Bounds from concavity in the spinless t–V model on a chain with four-rings and three sites per cell at n = 1/2

Spinless fermions move on an infinite one-dimensional lattice with sites A, B and C in each cell. Each cell's bonds, with the far end's cell offset in brackets, are of three types:
  α: A–B
  β: B–C
  γ: A–B(1), B–A(1)
Coordination numbers are 3 for A, 4 for B, and 1 for C.

  H = Σ_bonds [−t T_ij + V q_i q_j],

with T_ij = c†_i c_j + h.c. and q_i = n_i − ½. Here t = 1 and V = 2. There are n = 1/2 fermions per site, or 3/2 per cell, and e is the ground-state energy per site. What do energy bounds at other values of V prove about w = ⟨∂H/∂V⟩ per site, in any ground state at V = 2?

Bounds on e and w are rounded outwards (lower ones down, upper ones up). Gaps come from the printed numbers.

Here w = (1/3)⟨q_i q_j on α bonds⟩ + (1/3)⟨q_i q_j on β bonds⟩ + (2/3)⟨q_i q_j on γ bonds⟩, averaged over equivalent terms. The ground state at V = 2 is a trial state at any other V, so e(V) ≤ e(2) + (V − 2)w. A lower bound at a larger V therefore limits w from below, and one at a smaller V from above.

Lower bounds come from Anderson's argument. In a symmetry-averaged state equivalent terms have equal means, so one cell of H has the same mean as any cluster operator h with the same total coefficient for each type of term. That mean is at least the lowest level of h over all particle numbers. The coefficients are optimized on the sites A0 B0 A1 B1 C1 A2, and then on A0 B0 A1 B1 C1 A2 B2 C2 A3 B3 C3 A4 B4, there with T_ij and q_i q_j allowed on further pairs, in 4 s a point. Sites are named by position, so B1 is site B of cell 1. Upper bounds are from matrix-product states of bond dimension up to 56. The gap between the two is given relative to the energy that the upper bound gains over uncorrelated sites, filled at random. These have energy 0.

At V = 2, with sites numbered from 1 as listed, the coefficients on six sites round to
  h = −0.23 T_12 − 0.77 T_34 − T_45 − 0.81 T_14 − 0.18 T_23 − 1.01 T_46 − 0.28 q_1 q_2 + 2.28 q_3 q_4 + 2 q_4 q_5 + 3.04 q_1 q_4 + 0.08 q_2 q_3 + 0.88 q_4 q_6.
With 0, 1, 2, … fermions the lowest levels are about 2.00, −2.927, −2.927, −2.65, −2.927, −2.927, 2.00. The proved minimum gives e ≥ −2.9269/3 ≥ −0.976.

At V = 4, the coefficients on six sites round to
  h = −0.33 T_12 − 0.67 T_34 − T_45 − 0.66 T_14 − 0.24 T_23 − 1.1 T_46 − 0.68 q_1 q_2 + 4.68 q_3 q_4 + 4 q_4 q_5 + 6.91 q_1 q_4 + 0.53 q_2 q_3 + 0.56 q_4 q_6.
The levels are about 4.00, −4.531, −4.528, −4.17, −4.528, −4.531, 4.00. The proved minimum gives e ≥ −4.5315/3 ≥ −1.511. A separate certificate, not shown, has less rounded coefficients, and its own minimum over all particle numbers gives −1.510.

The table's other lower bounds, including all those on 13 sites, come from separate certificates that are not shown. Unless stated otherwise, what follows uses the better lower bound in each row.
V | lower bound, 6 sites | lower bound, 13 sites | upper bound | gap
0 | −0.667 | −0.622 | – | –
0.5 | −0.716 | −0.668 | – | –
1 | −0.783 | −0.735 | −0.701 | 4.9%
1.5 | −0.870 | −0.824 | – | –
2 | −0.976 | −0.933 | −0.815 | 14%
3 | −1.227 | −1.192 | – | –
4 | −1.510 | −1.482 | −0.936 | 58%
6 | −2.121 | −2.102 | – | –
8 | −2.758 | −2.744 | – | –

The chords from V = 2 are:
  to 0: w ≤ (−0.815 + 0.622)/2 ≤ −0.096
  to 0.5: w ≤ (−0.815 + 0.668)/1.5 ≤ −0.098
  to 1: w ≤ (−0.815 + 0.735) ≤ −0.080
  to 1.5: w ≤ (−0.815 + 0.824)/0.5 ≤ 0.018
  to 3: w ≥ (−1.192 + 0.815) ≥ −0.377
  to 4: w ≥ (−1.482 + 0.815)/2 ≥ −0.334
  to 6: w ≥ (−2.102 + 0.815)/4 ≥ −0.322
  to 8: w ≥ (−2.744 + 0.815)/6 ≥ −0.322
So −0.322 ≤ w ≤ −0.098, from V = 8 and 0.5. The trial state has −0.137 (uncertified). With six sites the range is −0.324 to −0.074. The short chord to 3 is not the best, and over so small a step the gap 0.118 amounts to 0.12 in w.

At V = 1 the best chords go to 2 and 0: w ≥ (−0.933 + 0.701) ≥ −0.232 and w ≤ (−0.701 + 0.622) ≤ −0.079, against −0.100 in the trial state.
At V = 4 the best chords go to 8 and 0: w ≥ (−2.744 + 0.936)/4 ≥ −0.452 and w ≤ (−0.936 + 0.622)/4 ≤ −0.078, against −0.145 in the trial state.
These two ranges overlap, so they do not prove that w changes at all. Concavity also fills in the table: e(2.5) is at least the average of −0.933 and −1.192, so at least −1.063, and at most −0.815 + 0.5 × (−0.098) ≤ −0.864.